A local average in the hard-core lattice gas on the hyperoctagon lattice

The infinite hyperoctagon lattice has sites A, B, C and D in each cell (x,y,z). The bonds are A–B, A–C(1,0,0), A–D(0,0,−1), B–C, B–D, C–D(0,1,0) and their translates, where a bare letter means cell 0. Each site holds n = 0 or 1 particles. The Boltzmann weight has a factor (1 − nᵢnⱼ) for each bond and 2^nᵢ for each site. Bound ⟨nᵢ⟩ on site A, averaged over the lattice's symmetries, in any periodic Gibbs state.

Bounds are rounded outwards (lower ones down, upper ones up), and the gaps between them come from the printed numbers.

Averaging over lattice symmetries keeps a state Gibbs. In a Gibbs state any finite set of free sites has Boltzmann probabilities given its boundary (the Dobrushin–Lanford–Ruelle equations), but the boundary's distribution is unknown. So any quantity's average lies between its least and greatest conditional mean, and terms that average to zero by symmetry may be added to it first. The tables give these conditional means, with one boundary state for each distinct row of means, and in each ⟨X⟩ is the wanted average. Boundary states that break an exclusion, or leave the free sites no allowed state, cannot occur and are left out.

Let site 0 = A be free, with the boundary 1 = B, 2 = C(1,0,0), 3 = D(0,0,−1). Take X = n₀ and Y = (n₁ + n₂ + n₃)/3. By symmetry ⟨X⟩ = ⟨Y⟩.
boundary | odds 0:1 | X | Y | X − (2/3)(X − Y) | X − (2/5)(X − Y)
000 | 1:2 | 2/3 | 0 | 2/9 | 2/5
001 | 1:0 | 0 | 1/3 | 2/9 | 0.133
011 | 1:0 | 0 | 2/3 | 0.444 | 0.267
111 | 1:0 | 0 | 1 | 0.667 | 2/5
X − (2/3)(X − Y) is least at 000 and 001, so ⟨X⟩ ≥ 2/9. X − (2/5)(X − Y) is greatest at 000 and 111, so ⟨X⟩ ≤ 2/5.

Let sites 0 = A and 1 = B be free, with the boundary 2 = C(1,0,0), 3 = D(0,0,−1), 4 = C, 5 = D. Take X = (n₀ + n₁)/2, Y = (n₂ + n₃ + n₄ + n₅)/4, V = (n₀n₄ + n₀n₅ + n₁n₂ + n₁n₃)/4 and W = (n₂n₃ + n₄n₅)/2. By symmetry ⟨X⟩ = ⟨Y⟩ and ⟨V⟩ = ⟨W⟩.
boundary | odds 00:01:10 | X | Y | V | W | X − (4/9)(X − Y) + (2/9)(V − W) | X − (1/6)(X − Y) + (1/8)(V − W)
0000 | 1:2:2 | 2/5 | 0 | 0 | 0 | 2/9 | 0.333
0001 | 1:0:2 | 1/3 | 1/4 | 1/6 | 0 | 0.333 | 49/144
0011 | 1:0:2 | 1/3 | 1/2 | 1/3 | 1/2 | 0.370 | 49/144
0101 | 1:0:0 | 0 | 1/2 | 0 | 0 | 2/9 | 0.083
0111 | 1:0:0 | 0 | 3/4 | 0 | 1/2 | 2/9 | 0.063
1111 | 1:0:0 | 0 | 1 | 0 | 1 | 2/9 | 0.042
X − (4/9)(X − Y) + (2/9)(V − W) is least at 0000, 0101 and two other rows, so ⟨X⟩ ≥ 2/9. X − (1/6)(X − Y) + (1/8)(V − W) is greatest at 0001 and 0011, so ⟨X⟩ ≤ 49/144.

Let sites 0 = A, 1 = B and 2 = C be free, with the boundary 3 = C(1,0,0), 4 = D(0,0,−1), 5 = D, 6 = A(−1,0,0), 7 = D(0,1,0). Take X = (n₀ + n₂)/2, Y = (n₁ + n₃ + n₄ + n₅ + n₆ + n₇)/6, V = n₁ and W = n₅. By symmetry ⟨X⟩ = ⟨Y⟩, ⟨X⟩ = ⟨V⟩ and ⟨X⟩ = ⟨W⟩.
boundary | odds 000:001:010:100:101 | X | Y | V | W | X − (7/8)(X − Y) + (3/25)(X − V) + (6/31)(X − W) | X − (24/47)(X − V) − (2/53)(X − W)
00000 | 1:2:2:2:4 | 6/11 | 1/33 | 2/11 | 0 | 0.244 | 0.339
00001 | 1:0:2:2:0 | 1/5 | 7/30 | 2/5 | 0 | 0.24388 | 0.295
00011 | 1:0:2:2:0 | 1/5 | 2/5 | 2/5 | 0 | 0.390 | 0.295
00100 | 1:2:0:2:4 | 2/3 | 1/6 | 0 | 1 | 0.245 | 0.339
00101 | 1:0:0:2:0 | 1/3 | 1/3 | 0 | 1 | 0.244 | 0.188
00111 | 1:0:0:2:0 | 1/3 | 1/2 | 0 | 1 | 0.390 | 0.188
01001 | 1:0:2:0:0 | 0 | 4/9 | 2/3 | 0 | 0.309 | 16/47
01011 | 1:0:2:0:0 | 0 | 11/18 | 2/3 | 0 | 0.455 | 16/47
01101 | 1:0:0:0:0 | 0 | 1/2 | 0 | 1 | 0.244 | 0.038
01111 | 1:0:0:0:0 | 0 | 2/3 | 0 | 1 | 0.390 | 0.038
11011 | 1:0:2:0:0 | 0 | 7/9 | 2/3 | 0 | 0.601 | 16/47
11111 | 1:0:0:0:0 | 0 | 5/6 | 0 | 1 | 0.536 | 0.038
X − (7/8)(X − Y) + (3/25)(X − V) + (6/31)(X − W) is least at 00001, so ⟨X⟩ ≥ 0.2438. X − (24/47)(X − V) − (2/53)(X − W) is greatest at 01001, 01011 and 11011, so ⟨X⟩ ≤ 16/47.

Using every such identity gives a linear program for the boundary states' probabilities. Each row below adds one set of free sites, which replaces any that it contains. Gaps are relative to |⟨nᵢ⟩|, which is 0.293 at the last row's midpoint.
region added | unknowns | ⟨nᵢ⟩ ≥ | ⟨nᵢ⟩ ≤ | gap | time
each single site | 4 | 0.222 | 0.400 | 61% | <0.01 s
A, B | 7 | 0.222 | 0.340 | 40% | <0.01 s
A, B, C | 20 | 0.262 | 0.340 | 27% | <0.01 s
A, B, C, D | 16 | 0.273 | 0.340 | 23% | <0.01 s
A, B, A(1,0,0), B(1,0,0), C(1,0,0) | 88 | 0.275 | 0.328 | 18% | 0.03 s
C(0,−1,0), A, B, C, D, A(0,0,1) | 148 | 0.277 | 0.312 | 12% | 0.07 s
A, B, C, D, C(1,0,0), D(0,1,0), A(0,0,1) | 324 | 0.278 | 0.312 | 12% | 0.8 s
A, B, D, A(1,0,0), B(1,0,0), C(1,0,0), A(0,0,1), B(0,0,1) | 780 | 0.280 | 0.305 | 8.5% | 3 s
C(0,−1,−1), D(0,0,−1), A, B, C, D(0,1,0), A(0,1,1), B(0,1,1), C(0,1,1) | 1,836 | 0.281 | 0.304 | 7.8% | 24 s

In row 6, the range is [0.153, 0.401] from one region and its own symmetries alone, [0.271, 0.331] with identities between single sites and [0.277, 0.312] with those between pairs. The largest shifts, in total variation, that each neighbour alone can cause in a site's distribution sum to as much as 3×2/3 = 2.00, so Dobrushin's criterion does not apply. With the weight 2^(nᵢ) changed to w^(nᵢ), row 6 gives [0.250, 0.267] at w = 5/4, [0.261, 0.284] at w = 3/2, [0.295, 0.352] at w = 3 and [0.312, 0.400] at w = 5.